Necessary and sufficient conditions for the well r e^(−r) + 12r e^(−4r) to bind

In the continuum in three dimensions, H = −∇² − g v(r) (ħ = 1, mass ½), with v(r) = r e^(−r) + 12r e^(−4r). For angular momenta ℓ = 0, 1, 3, 4, 6, 7 and 10, bound the coupling at which the first bound state appears.

Bounds and their coefficients are rounded outwards (lower bounds down, sufficient couplings up). The table of lower bounds and the errors come from the printed numbers.

With t = ln r and λ = ℓ + ½, a sector binds exactly when some w(t), which stands for √r times the radial function, has ∫(w′² + λ²w²) dt < g∫q w² dt, where q = r²v. Hölder's inequality and the sharp Sobolev inequality on the line then require g^p I(p) ≥ C(2λ)^(2p−1), with I(p) = ∫q^p dt and C = p^p Γ(p)²/((p − 1)^(p−1) Γ(2p)) (Glaser–Martin–Grosse–Thirring). p = 1 is Bargmann's condition.

I(1) = ∫ [r²e^(−r) + 12r²e^(−4r)] dr = 2 + 3/8 = 19/8 = 2.375, so g ≥ 16λ/19
I(5/4) = ∫ r^(3/2) (r e^(−r) + 12r e^(−4r))^(5/4) dr ≈ 2.24671, so g ≥ 1.3493λ^(6/5)
I(3/2) = ∫ r²(r e^(−r) + 12r e^(−4r))^(3/2) dr ≈ 2.17339, so g ≥ 1.5220λ^(4/3)
I(2) = ∫ [r⁵e^(−2r) + 24r⁵e^(−5r) + 144r⁵e^(−8r)] dr = 15/8 + 576/3125 + 135/2048 = 13601523/6400000 ≈ 2.12524, so g ≥ 1.5841λ^(3/2)
I(3) = ∫ [r⁸e^(−3r) + 36r⁸e^(−6r) + 432r⁸e^(−9r) + 1728r⁸e^(−12r)] dr = 4480/2187 + 35/243 + 71680/1594323 + 35/2592 ≈ 2.25096, so g ≥ 1.4734λ^(5/3)
I(4) = ∫ [r¹¹e^(−4r) + 48r¹¹e^(−7r) + 864r¹¹e^(−10r) + 6912r¹¹e^(−13r) + 20736r¹¹e^(−16r)] dr ≈ 2.56692, so g ≥ 1.3556λ^(7/4)
I(6) = ∫ [r¹⁷e^(−6r) + 72r¹⁷e^(−9r) + 2160r¹⁷e^(−12r) + 34560r¹⁷e^(−15r) + 311040r¹⁷e^(−18r) + 1492992r¹⁷e^(−21r) + 2985984r¹⁷e^(−24r)] dr ≈ 3.71384, so g ≥ 1.1989λ^(11/6)
p → ∞ is Hardy's bound. q peaks at r ≈ 2.99, where dq/dr = −r²(r − 3)e^(−r) − 12r²(4r − 3)e^(−4r) vanishes, and q ≤ 1.3463 gives g ≥ 0.74277λ².

The resulting lower bounds on g are:
ℓ | p = 1 | 5/4 | 3/2 | 2 | 3 | 4 | 6 | ∞
0 | 0.421 | 0.587 | 0.6040 | 0.560 | 0.464 | 0.403 | 0.336 | 0.185
1 | 1.26 | 2.19 | 2.61 | 2.910 | 2.896 | 2.75 | 2.52 | 1.67
3 | 2.94 | 6.06 | 8.08 | 10.3 | 11.88 | 12.140 | 11.91 | 9.09
4 | 3.78 | 8.20 | 11.3 | 15.1 | 18.07 | 18.84 | 18.89 | 15.0
6 | 5.47 | 12.7 | 18.4 | 26.2 | 33.3 | 35.8 | 37.078 | 31.3
7 | 6.31 | 15.1 | 22.3 | 32.5 | 42.3 | 46.0 | 48.20 | 41.7
10 | 8.84 | 22.6 | 34.9 | 53.8 | 74.1 | 83.0 | 89.3 | 81.8

Martin's s-wave condition is g² ∫v dr ∫r²v dr ≥ 1. Here ∫v dr = 1 + 3/4 = 7/4 = 1.75 and ∫r²v dr = 6 + 9/32 = 201/32 = 6.28125, so g ≥ 0.301.

Any trial w gives a sufficient coupling, the left side's integral over the right's. Calogero's has a kink at r = R, and the Sobolev optimizers are smooth.
ℓ = 0: √min(r/R, R/r) with R = 2.6 gives 1/1.41244, or 0.708. √sech(ln(r/2.3)) gives (3π/8)/1.92234, or 0.6129.
ℓ = 1: min(r/R, R/r)^(3/2) with R = 2.8 gives 3/0.74171, or 4.05. sech(3 ln(r/2.6)/2) gives 4/1.33263, or 3.002.
ℓ = 3: min(r/R, R/r)^(7/2) with R = 2.9 gives 7/0.36561, or 19.2. sech³(7 ln(r/2.8)/6) gives (64/5)/1.04825, or 12.211.
ℓ = 4: min(r/R, R/r)^(9/2) with R = 2.9 gives 9/0.28957, or 31.1. sech³(3 ln(r/2.8)/2) gives (576/35)/0.860613, or 19.123.
ℓ = 6: min(r/R, R/r)^(13/2) with R = 2.9 gives 13/0.20365, or 63.9. sech⁵(13 ln(r/2.9)/10) gives (6656/231)/0.774564, or 37.201.
ℓ = 7: min(r/R, R/r)^(15/2) with R = 3 gives 15/0.17728, or 84.7. sech⁵(3 ln(r/2.9)/2) gives (2560/77)/0.684082, or 48.61.
ℓ = 10: min(r/R, R/r)^(21/2) with R = 3 gives 21/0.12739, or 164.9. sech⁸(21 ln(r/2.9)/16) gives (688128/12155)/0.620088, or 91.298.

A validated node count gives the true thresholds, and relative errors are measured from the middle of its interval. The table has them for the better upper bound and for the best finite p above. Its last columns share out the latter's loss, unless that is negligible, between the two inequalities, in the true state (uncertified).
ℓ | between | upper bound's error | p | its error | Hölder's share | Sobolev's
0 | 0.61121 and 0.61122 | 0.28% | 3/2 | 1.2% | 83% | 17%
1 | 2.9746 and 2.9747 | 0.92% | 2 | 2.2% | 70% | 30%
3 | 12.1930 and 12.1931 | 0.15% | 4 | 0.44% | 76% | 24%
4 | 19.0317 and 19.0318 | 0.48% | 6 | 0.74% | 59% | 41%
6 | 37.1633 and 37.1634 | 0.10% | 6 | 0.23% | 72% | 28%
7 | 48.456 and 48.457 | 0.32% | 6 | 0.53% | 63% | 37%
10 | 91.2458 and 91.2459 | 0.057% | 6 | 2.1% | 56% | 44%